Cutting a C₂₄H₁₈ hydrocarbon with four hexagons into fragments: lower bounds in the extended Hubbard model

The molecule is C₂₄H₁₈, with the SMILES C=Cc1c2ccccc2cc2ccc(C=Cc3ccccc3)cc12. Its 24 carbons, numbered in that order, have one π orbital each, and the 27 bonds are 1–2–…–22, 23–24, 3–24, 4–9, 11–24, 14–23 and 17–22. The Hamiltonian is H = −t Σ hᵢⱼ + U Σ nᵢ↑nᵢ↓ + V Σ (nᵢ − 1)(nⱼ − 1), where hᵢⱼ = Σσ (c†ᵢσ cⱼσ + h.c.) hops along a bond. Here t = 1, U = 4 and V = 1 on the bonds, so energies are in units of t.

We bound E₀, the lowest energy of this finite lattice model with 24 π electrons, using interacting pieces of at most six atoms.

Bounds are rounded outwards (lower ones down, upper ones up). Gaps and percentages come from the printed numbers.

From above, the best determinant found, which breaks spin symmetry with |n↑ − n↓| up to 0.78, gives −15.387 and a matrix-product state of bond dimension 300 gives E₀ ≤ −17.980, with a hopping energy of −28.4. For a lower bound, put xᵢ = nᵢ − 1 and qᵢ = xᵢ²/2. Since Σxᵢ = 0, the on-site terms equal 4Σqᵢ. If H is cut into pieces, E₀ is at least the sum of their lowest eigenvalues, each taken over all electron numbers N and spins S (Anderson's bound).

Start with the bonds. Each term is shared equally among those of the 27 pieces that contain it. Like pieces share a row.

piece | how many | N, S | energy ≥
−h₁₂ + 4q₁ + 2q₂ + x₁x₂ | 1 | 2, 0 | −1.2361
−h₂₃ + 2q₂ + (4/3)q₃ + x₂x₃ | 13 | 2, 0 | −1.6943
−h₃₄ + (4/3)(q₃ + q₄) + x₃x₄ | 4 | 2, 0 | −1.8403
−h₅₆ + 2(q₅ + q₆) + x₅x₆ | 9 | 2, 0 | −1.5616

So E₀ ≥ −1.2361 − 13×1.6943 − 4×1.8403 − 9×1.5616 = −44.6776. The pieces' ground states disagree: ⟨q₂⟩ is 0.138 in {1, 2} but 0.209 in {2, 3} (the symmetry-averaged trial state has 0.128). Moving a little of a term to the piece where it contributes the higher energy raises the sum.

The next table tunes the shares, then adds a free-electron piece that spans the whole graph (its minimum is −Σ|one-electron levels|), and then lets overlapping pieces trade terms Sᵢ·Sⱼ, xᵢxⱼ and longer hops that cancel in the sum. A piece that lies inside a larger one is dropped. A linking piece is a bond that those rings miss, with its neighbours if that makes at most six.

pieces | how many | atoms in each | equal | tuned | free piece | trades | gap/hopping energy | seconds
bonds | 27 | 2 | −44.68 | −44.52 | −29.71 | −29.71 | 41% | 5.8
stars (an atom and its neighbours) | 23 | 3–4 | −25.38 | −21.63 | −21.63 | −21.49 | 12% | 7.6
connected triples | 37 | 3 | −28.15 | −24.82 | −23.60 | −23.53 | 20% | 16
hexagons with linking pieces | 8 | 4–6 | −22.89 | −21.31 | −21.05 | −20.66 | 9.4% | 27
connected sets of four | 58 | 4 | −27.89 | −21.24 | −21.24 | −20.34 | 8.3% | 110
bonds with all their neighbours | 26 | 4–6 | −25.09 | −20.78 | −20.78 | −19.72 | 6.1% | 100

For the bonds with all their neighbours, the three steps remove 61%, 0% and 15% of the equal shares' gap. The connected sets of four end above the hexagons with linking pieces, although the latter have up to six atoms.

Here is a whole certificate on the hexagons with linking pieces, with the shares from the column “free piece” rounded. One piece is left with no terms. A piece's slack is its mean in the trial state less its bound.

piece | copies | N, S | energy ≥ | slack
−h₁₂ − 0.9h₂₃ − 0.5(h₃₄ + h₃,₂₄) + 4(q₁ + q₂) + 4.2q₃ + 0.5(q₄ + q₂₄) + x₁x₂ + x₂x₃ + x₃x₄ + 1.1x₃x₂₄ | 1 | 5, 1/2 | −2.136 | 0.273
−0.1(h₃₄ + h₃,₂₄) − 0.2(h₄₉ + h₁₁,₂₄) − 0.6(h₉,₁₀ + h₁₀,₁₁) − 0.2q₃ + 0.8q₄ + 1.7q₉ + 4q₁₀ + 1.5q₁₁ + 0.5q₂₄ − 0.1x₃x₂₄ + 0.4x₄x₉ + x₉x₁₀ + x₁₀x₁₁ + 0.3x₁₁x₂₄ | 1 | 6, 0 | −1.291 | 0.411
−0.7(h₄₅ + h₈₉) − 0.4h₄₉ − (h₅₆ + h₆₇ + h₇₈) + 2.7q₄ + 4(q₅ + q₆ + q₇ + q₈) + 2.3q₉ + x₄x₅ + x₅x₆ + x₆x₇ + x₇x₈ + x₈x₉ + 0.6x₄x₉ | 1 | 6, 0 | −3.357 | 0.473
−0.7h₁₁,₁₂ − 0.4h₁₁,₂₄ − h₁₂,₁₃ − 0.5(h₁₃,₁₄ + h₁₄,₂₃) − 0.6h₂₃,₂₄ + 2.5q₁₁ + 4q₁₂ + 3.7q₁₃ − 0.4q₁₄ + 3.6q₂₃ + 3q₂₄ + x₁₁x₁₂ + x₁₂x₁₃ + x₂₃x₂₄ + 0.7x₁₁x₂₄ + 0.1x₁₃x₁₄ | 1 | 6, 0 | −2.579 | 0.587
−0.5h₁₃,₁₄ − h₁₄,₁₅ − 0.4h₁₄,₂₃ − 0.6h₁₅,₁₆ + 0.3q₁₃ + 4.4q₁₄ + 3.5q₁₅ + 0.7q₁₆ + 0.4q₂₃ + 0.9x₁₃x₁₄ + x₁₄x₁₅ + x₁₄x₂₃ + 0.3x₁₅x₁₆ | 1 | 5, 1/2 | −1.826 | 0.314
−0.4h₁₅,₁₆ − h₁₆,₁₇ − 0.6(h₁₇,₁₈ + h₁₇,₂₂) + 0.5q₁₅ + 3.3q₁₆ + 4.7q₁₇ + 0.3(q₁₈ + q₂₂) + 0.7x₁₅x₁₆ + x₁₆x₁₇ + 0.9(x₁₇x₁₈ + x₁₇x₂₂) | 1 | 5, 1/2 | −1.942 | 0.299
−0.4(h₁₇,₁₈ + h₁₇,₂₂) − (h₁₈,₁₉ + h₁₉,₂₀ + h₂₀,₂₁ + h₂₁,₂₂) − 0.7q₁₇ + 3.7(q₁₈ + q₂₂) + 4(q₁₉ + q₂₀ + q₂₁) + 0.1(x₁₇x₁₈ + x₁₇x₂₂) + x₁₈x₁₉ + x₁₉x₂₀ + x₂₀x₂₁ + x₂₁x₂₂ | 1 | 6, 0 | −3.542 | 0.109
−0.1(h₂₃ + h₁₄,₂₃) − 0.4(h₃₄ + h₃,₂₄ + h₄₉ + h₉,₁₀ + h₁₀,₁₁ + h₁₁,₂₄ + h₂₃,₂₄) − 0.3(h₄₅ + h₈₉ + h₁₁,₁₂) | 1 | free | −4.444 | 0.670

So E₀ ≥ −2.136 − 1.291 − 3.357 − 2.579 − 1.826 − 1.942 − 3.542 − 4.444 = −21.117. The slacks add up to 3.136, which is this certificate's gap up to rounding, and 21% of that lies in the free piece. The best entry in the table of all the cuts gives −19.72 ≤ E₀ ≤ −17.980.